Is there a bond in the 15rφ state of LiH³⁺?

An electron in ℝ³ has H = −½Δ − 3/r_A − 1/r_B in atomic units, with A and B fixed R apart. In ξ = (r_A+r_B)/R and η = (r_B−r_A)/R, the level that becomes 15r in the united atom, 15rφ, has axial angular momentum m = 3, one node in ξ and 10 nodes in η. With its energy E(R), does W = E + 3/R have a well, or dip under its limit at infinite R?

Bounds are rounded outwards (lower ones down, upper ones up), with the well's depth rounded down and distances after "good to" up. The percentage comes from the printed numbers.

The levels 5fφ, 6gφ, … differ only in η nodes and never cross. At large R the first 10 go to A's n = 5 to 14, so 15rφ ends at −1/50 on B (in a tie B's state is lower, as it feels the larger neighbour), with n = 5 and parabolic numbers n₁ = 1, n₂ = 0. There W ≈ −1/50 + 45/(2R²) + 675/R³ (uncertified), which repels at long range through the n = 5 state's dipole in the field of charge 3.

With E = −2p²/R², 2r_Ar_B(H−E) is the sum of X = −∂(ξ²−1)∂ + 9/(ξ²−1) + p²(ξ²−1) − 4Rξ on ξ > 1 and Y = −∂(1−η²)∂ + 9/(1−η²) + p²(1−η²) − 2Rη on |η| < 1. X's second eigenvalue α and Y's eleventh β grow with p and cancel at the level, so 15rφ lies above a trial energy exactly when α + β > 0 there. On Laguerre and Legendre series, X and Y are diagonal plus a sum of squares. Dropping the squares beyond a cut gives exact floors under α and β, and zeroing the coefficients beyond it gives ceilings.
An uncertified scan of the curve suggests three distances, and their energies the trial value W = −0.0142, where p² = 1.5R + 0.0071R²:
R = 120, p² ≈ 282.24: α ≥ −361 and β ≥ 369, so α + β ≥ 8.
R = 140, p² ≈ 349.16: α ≤ −422.2 and β ≤ 421.9, so α + β ≤ −0.3.
R = 160, p² ≈ 421.76: α ≥ −483.85 and β ≥ 484.06, so α + β ≥ 0.21.
So W is under −0.0142 at 140 but above it at 120 and 160, and has a minimum between. Shorter cuts at N Laguerre and L Legendre terms show how many that takes:
N | L | W(120) ≥ | W(140) ≤ | W(160) ≥ | well? | time
4 | 18 | −0.018971 | −0.012498 | −0.036671 | undecided | 8 ms
4 | 20 | −0.015817 | −0.013422 | −0.024930 | undecided | 9 ms
4 | 23 | −0.014274 | −0.014066 | −0.019389 | undecided | 10 ms
4 | 26 | −0.013924 | −0.014187 | −0.014847 | undecided | 10 ms
5 | 29 | −0.013149 | −0.014232 | −0.014206 | yes | 10 ms
6 | 32 | −0.013114 | −0.014235 | −0.014184 | yes | 10 ms

Closer triples narrow it. W(146) is at least 4.2×10⁻⁶ under W(144) and 2.8×10⁻⁶ under W(148). W(146.2) is at least 8.3×10⁻⁹ under W(146) and 6.0×10⁻⁸ under W(146.4). So a minimum lies within 0.2 of 146.2, where W ≤ −0.014277.

Here are more enclosures along 15rφ. The kinetic energy T, and W's slope, which the virial theorem gives as −(W+T)/R from unrounded values, are uncertified.
R | E | W + 1/50 | T | slope
88 | [−0.04071, −0.04070] | [0.01338, 0.01340] | 0.0372 | −0.00035
120 | [−0.03812, −0.03811] | [0.00688, 0.00689] | 0.0251 | −0.00010
146 | [−0.03483, −0.03482] | [0.00571, 0.00573] | 0.0143 | −2.2×10⁻⁷
173 | [−0.03144, −0.03143] | [0.00590, 0.00592] | 0.0141 | −1.6×10⁻⁷
230 | [−0.02859, −0.02858] | [0.00445, 0.00447] | 0.0213 | −2.5×10⁻⁵
370 | [−0.02612, −0.02611] | [0.00198, 0.00200] | 0.0225 | −1.2×10⁻⁵

To cover the gaps between these points, note that the product RE falls as R grows, with slope −T. So a floor under E at R keeps W ≥ −0.01445 inwards as far as (RE + 3)/(−0.01445):
E(173) ≥ −0.03144 gives RW ≥ −2.43912, good to 168.8.
E(168.8) ≥ −0.03189 gives RW ≥ −2.383032, good to 165.
E(165) ≥ −0.03232 gives RW ≥ −2.3328, good to 161.5.
E(161.5) ≥ −0.03275 gives RW ≥ −2.289125, good to 158.5.
E(158.5) ≥ −0.03313 gives RW ≥ −2.251105, good to 155.8.
E(155.8) ≥ −0.03348 gives RW ≥ −2.216184, good to 153.4.
E(153.4) ≥ −0.0338 gives RW ≥ −2.18492, good to 151.3.
E(151.3) ≥ −0.03409 gives RW ≥ −2.157817, good to 149.4.
E(149.4) ≥ −0.03435 gives RW ≥ −2.13189, good to 147.6.
E(147.6) ≥ −0.03461 gives RW ≥ −2.108436, good to 146.
In all, 23 steps reach 0, the shortest 1.6 long at R = 148. W ≥ −0.01431 takes 58 steps (0.7 s). W ≥ −0.014282 takes 156 steps (2.0 s).

So the least W for R ≤ 173 is in [−0.014282, −0.014277], a gap of 2.7% of the depth 0.000183 that comes next. Leaving the well outwards costs at least 0.000183 hartree, as W(173) ≥ −0.014094. Its bottom is at least 0.0057 above −1/50, so this well is only metastable.